Cluster expansion of a lattice gas on the stacked honeycomb lattice: how to share the energy among clusters

The infinite stacked honeycomb lattice consists of the integer points (x, y, z) with x − y not divisible by 3, with metric R² = x² + xy + y² + 2z². Each site has an occupation n = 0 or 1, and H = Σ V nᵢnⱼ + Σ W nᵢnⱼnₖ − Σ μ nᵢ, counting each pair once, with couplings labelled by symmetry class. W acts on every image of the triangle (1,0,0), (2,0,0), (0,1,0) (3 per site).

class | R² | example | pairs per site
1 | 1 | (1,0,0) to (0,1,0) | 3/2
2 | 2 | (1,0,0) to (1,0,1) | 1
3 | 3 | (0,1,0) to (1,0,1), Δz = ±1 | 3

Bound the ground-state energy per site, E₀, for (V₁, V₂, V₃, W, μ) = (3, 1, 1, −1, 10), (3, 1, 1, 1, 1) and (8, 4, 2, 1, 11).

With spatial averages θ = ⟨n⟩, P = ⟨nᵢnⱼ⟩ and T = ⟨nᵢnⱼnₖ⟩, the energy per site is E = (3/2)V₁P₁ + V₂P₂ + 3V₃P₃ + 3WT − μθ. If a cluster's energy ε averages to E over its symmetry images, then E₀ ≥ min ε. Equal shares divide each coefficient by the number of such terms in the cluster. Optimized shares, from a linear program, move weight between terms that are congruent under the lattice's symmetries. Consistent marginals also allow differences of congruent products that are not in H, which average to zero too. Every bound is checked exactly on all states. The clusters need not be nested, and a site's letter also stands for its value.

sites | cluster | terms in θ, P₁, P₂, P₃, T | states up to symmetry
6 | a (1,0,−1), b (1,−1,0), c (1,0,0), d (2,0,0), e (0,1,0), f (1,0,1) | 6, 3, 2, 6, 3 | 24
8 | a (1,−1,0), b (1,0,0), c (2,0,0), d (0,1,0), e (1,−1,1), f (1,0,1), g (2,0,1), k (0,1,1) | 8, 6, 4, 6, 6 | 46
9 | a (1,−1,0), b (1,0,0), c (2,0,0), d (0,1,0), e (1,0,1), f (1,−1,2), g (1,0,2), k (2,0,2), l (0,1,2) | 9, 6, 2, 6, 6 | 92
12 | a (1,0,0), b (2,0,0), c (0,1,0), d (2,1,0), e (0,2,0), f (1,2,0), g (1,0,1), k (2,0,1), l (0,1,1), m (2,1,1), o (0,2,1), p (1,2,1) | 12, 12, 6, 12, 12 | 237

The 6-site cluster can be checked by hand. The table below lists its states up to symmetry, with their sums of the terms in θ, P₁, P₂, P₃, T, and their energies.
For (3, 1, 1, −1, 10), equal shares for (θ, P₁, P₂, P₃, T) are (−5/3, 3/2, 1/2, 1/2, −1), which gives ε₁ ≥ −16/3. Adding −(1/6)(a + f) + (5/18)(b + d + e) − (1/2)c, which averages to 0, gives ε₁′ ≥ −29/6.
For (3, 1, 1, 1, 1), equal shares are (−1/6, 3/2, 1/2, 1/2, 1), which gives ε₂ ≥ −1/2. Adding (1/18)(b + d + e) − (1/6)c, which averages to 0, gives ε₂′ ≥ −1/3.
For (8, 4, 2, 1, 11), equal shares are (−11/6, 4, 2, 1, 1), which gives ε₃ ≥ −11/2. Adding (11/18)(b + d + e) − (11/6)c, which averages to 0, gives ε₃′ ≥ −11/3.

abcdef | sums of its terms | 6ε₁ | 18ε₁′ | 6ε₂ | 18ε₂′ | 6ε₃ | 18ε₃′
000000 | 0, 0, 0, 0, 0 | 0 | 0 | 0 | 0 | 0 | 0
000001 | 1, 0, 0, 0, 0 | −10 | −33 | −1 | −3 | −11 | −33
000010 | 1, 0, 0, 0, 0 | −10 | −25 | −1 | −2 | −11 | −22
000011 | 2, 0, 0, 1, 0 | −17 | −49 | 1 | 4 | −16 | −37
000110 | 2, 0, 0, 0, 0 | −20 | −50 | −2 | −4 | −22 | −44
000111 | 3, 0, 0, 2, 0 | −24 | −65 | 3 | 11 | −21 | −41
001000 | 1, 0, 0, 0, 0 | −10 | −39 | −1 | −6 | −11 | −66
001001 | 2, 0, 1, 0, 0 | −17 | −63 | 1 | 0 | −10 | −63
001010 | 2, 1, 0, 0, 0 | −11 | −37 | 7 | 19 | 2 | −16
001011 | 3, 1, 1, 1, 0 | −15 | −52 | 12 | 34 | 9 | 5
001110 | 3, 2, 0, 0, 1 | −18 | −53 | 21 | 62 | 21 | 52
001111 | 4, 2, 1, 2, 1 | −19 | −59 | 29 | 86 | 34 | 91
010110 | 3, 0, 0, 0, 0 | −30 | −75 | −3 | −6 | −33 | −66
010111 | 4, 0, 0, 3, 0 | −31 | −81 | 5 | 18 | −26 | −45
011110 | 4, 3, 0, 0, 3 | −31 | −87 | 41 | 123 | 46 | 138
011111 | 5, 3, 1, 3, 3 | −29 | −84 | 52 | 156 | 65 | 195
100001 | 2, 0, 0, 0, 0 | −20 | −66 | −2 | −6 | −22 | −66
100011 | 3, 0, 0, 2, 0 | −24 | −73 | 3 | 10 | −21 | −52
100111 | 4, 0, 0, 4, 0 | −28 | −80 | 8 | 26 | −20 | −38
101001 | 3, 0, 2, 0, 0 | −24 | −87 | 3 | 6 | −9 | −60
101011 | 4, 1, 2, 2, 0 | −19 | −67 | 17 | 49 | 16 | 26
101111 | 5, 2, 2, 4, 1 | −20 | −65 | 37 | 110 | 47 | 130
110111 | 5, 0, 0, 6, 0 | −32 | −87 | 13 | 42 | −19 | −24
111111 | 6, 3, 2, 6, 3 | −27 | −81 | 63 | 189 | 84 | 252

For (3, 1, 1, −1, 10), take vacancies only where 2x − 2y + 3z ≡ 1 mod 6 (4-site cell, space group P-6m2). Its moments (θ, P₁, P₂, P₃, T) are (3/4, 1/2, 1/2, 1/2, 1/2), so E₀ ≤ −19/4. The table gives a lowest state of each cluster under equal shares, and its lower bounds. Gaps, in brackets, are relative to the ordering energy (a uniformly random configuration’s energy minus this one’s), −13/4 + 19/4 = 3/2. Consistent marginals gain nothing over optimized shares on these clusters. An entry “same” repeats the bound to its left.

sites | lowest state | equal | optimized
6 | 110111 | −16/3 (39%) | −29/6 (5.6%)
8 | 10111011 | −27/4 (133%) | −19/4
9 | 111101111 | −133/18 (176%) | −29/6 (5.6%)
12 | 011001111111 | −19/4 | same

So E₀ = −19/4. On 6 sites equal shares pick 110111, which, averaged over the cluster's symmetries, gives ⟨c⟩ = 0 but ⟨a⟩ = 1, although these are congruent.

For (3, 1, 1, 1, 1), take particles only where 2x − 2y + 3z ≡ 2 mod 6 (4-site cell, space group P-6m2). Its moments are (1/4, 0, 0, 0, 0), so E₀ ≤ −1/4. Gaps, in brackets, are relative to the ordering energy, 2 + 1/4 = 9/4. Consistent marginals gain nothing over optimized shares on these clusters.

sites | lowest state | equal | optimized
6 | 010110 | −1/2 (11%) | −1/3 (3.7%)
8 | 00001011 | −3/8 (5.6%) | −1/4
9 | 101101011 | −2/3 (19%) | −1/3 (3.7%)
12 | 000000011001 | −1/4 | same

So E₀ = −1/4. On 6 sites equal shares pick 010110, which gives ⟨b⟩ = 1 but ⟨a⟩ = 0.

For (8, 4, 2, 1, 11), take particles only where x − y ≡ 2 mod 3 (2-site cell, space group P-6m2). Its moments are (1/2, 0, 1/2, 0, 0), so E₀ ≤ −7/2. Gaps, in brackets, are relative to the ordering energy, 3/8 + 7/2 = 31/8. Consistent marginals gain nothing over optimized shares on these clusters.

sites | lowest state | equal | optimized
6 | 010110 | −11/2 (52%) | −11/3 (4.3%)
8 | 10111011 | −21/4 (45%) | −7/2
9 | 101101011 | −22/3 (99%) | −11/3 (4.3%)
12 | 011001011001 | −7/2 | same

So E₀ = −7/2.

The linear programs for the two largest clusters took 0.07 s on 9 sites and 0.09 s on 12 sites.